A two-dimensional donor with Rashba coupling, in a Zeeman field

In effective atomic units, H = ½p² + 0.25(σ_xp_y − σ_yp_x) − 2σ_z − 1/r, with Pauli matrices σ. Enclose E, the lowest level with J_z = L_z + σ_z/2 = −3/2, in the 2D continuum.

Bounds are rounded outwards (lower ones down, upper ones up). Gaps and percentages come from the printed numbers.

Without the attraction, H₀ has the lowest band ½p² − √((0.25p_y)² + (0.25p_x)² + 2²). At its minimum the spin lies along the field, and the energy is E₀ = −2.

Absorbing the coupling into a matrix gauge field costs at most (0.0625 + 0.0625)/2, so the diamagnetic inequality gives E ≥ −2 − 0.0625 − 2 = −4.0625. Giving 0.48p² to the attraction puts its lowest level in this sector, n = 3/2, at −(2/9)/0.96. Then the band of H₀ − 0.48p² starts at −2. Together, E ≥ −2.23149. From above, the trial function r e^(−λr) with n, m, spin = 3/2, −1, ↓ has ⟨H⟩ = 0.5λ² − (2/3)λ + 2, and λ = 0.67 gives E ≤ 1.77779.

To prove E ≥ ε, show that H − ε has no negative eigenvalue. For a share t of the kinetic energy, write H − ε = [t(p² + λ²)/2 − 1/r] + W. The bracket is diagonal in the Sturmians, which are Coulomb functions with the common exponent λ and ⟨1/r⟩ = 1. Its entries are tλn − 1, with n = radial nodes + |m| + ½, so only the first few are negative. If W ≥ 0, then W ≥ WP(PWP)⁻¹PW for any projector P (Aronszajn), and with P on a few Sturmians that leaves a finite matrix. For one function φ, with w = ⟨s, Wφ⟩ on each Sturmian s, the determinant changes sign, so that one negative eigenvalue is lifted, if ⟨φ, Wφ⟩ + Σw²/(tλn − 1) < 0. Sturmians left out of a table have w = 0.

Take t = 0.9, λ = 0.5 and ε = −2.113. Then the band of H₀ − 0.45p² starts at −2. That is at least ε + tλ²/2 = −2.0005, so W ≥ 0. For the single Sturmian φ with n, m, spin = 3/2, −1, ↓,
  Wφ = [0.075/r + 1.988 + 0.25(σ_xp_y − σ_yp_x) − 2σ_z]φ.
The table has each operator's element between s and φ at λ = 1. By scaling, w is their sum with the weights 1.988/0.5 = 3.976, 0.25 and −2/0.5 = −4, plus 0.075 for s = φ.
s (n, m, spin) | overlap | σ_xp_y − σ_yp_x | σ_z | w | tλn − 1 | w²/(tλn − 1)
3/2, −1, ↓ | 3/2 | 0 | −3/2 | 12.04 | −0.325 | −446.0
5/2, −1, ↓ | −√3/2 | 0 | √3/2 | −6.907 | 0.125 | 381.7
5/2, −2, ↑ | 0 | −√3 | 0 | −0.4330 | 0.125 | 1.500
The last column and ⟨φ, Wφ⟩ = 12.04 add up to −51 < 0. That lifts the bracket's only negative entry, so E ≥ −2.113.

Now P takes all Sturmians with n ≤ N. The upper bound is Rayleigh–Ritz's in the same shells, with its own λ, and both are checked in interval arithmetic.
N | functions | λ | t | lower | upper | gap/binding | seconds, given λ
3/2 | 1 | 0.5 | 0.9 | −2.12 | 1.8 | 47 | 0.009
5/2 | 3 | 0.4 | 0.97 | −2.082704 | −2.082584 | 0.0015 | 0.009
7/2 | 5 | 0.4 | 0.96 | −2.0826760 | −2.08267181 | 5.1e-5 | 0.009
11/2 | 9 | 0.5 | 0.66 | −2.08267261 | −2.08267222 | 4.7e-6 | 0.009
15/2 | 13 | 0.5 | 0.66 | −2.082672349 | −2.082672295 | 6.5e-7 | 0.009
The binding energy obeys 0.082672295 ≤ E₀ − E ≤ 0.082672349, and relative gaps use its lower end. The earlier lower bounds fall short of the best upper one by 2390% (diamagnetic inequality), 180% (shared kinetic energy) and 37% (one-function projection).

The best Ritz function's moments (uncertified), with the first trial's in brackets, are ⟨1/r⟩ ≈ 0.166 (0.447), ⟨r⟩ ≈ 7.25 (2.99), ⟨σ_xp_y − σ_yp_x⟩ ≈ −0.0221 (0) and ⟨σ_z⟩ ≈ 0.999 (−1.00). The weights of abs(m) = 1 and 2 are 7.1e-4 and 0.99929.

Varying a factor on the coupling, which leaves E₀ the same:
factor | binding at least | at most
0.3 | 0.080233 | 0.080234
0.7 | 0.081287 | 0.081288
1 | 0.082672 | 0.082673
1.4 | 0.085408 | 0.085410

The sector's lowest level of H + gσ_z is concave in g, and its slope is the mean ⟨σ_z⟩. So the chords between lower bounds at ±g and E ≤ −2.082672295 enclose that mean.
g | lower at g | lower at −g | mean ≥ | ≤
0.6 | −1.483933137 | −2.682023541 | 0.9978 | 0.9990
0.06 | −2.022760864 | −2.142589332 | 0.998523 | 0.998618
0.006 | −2.076680944 | −2.088663809 | 0.998558 | 0.998586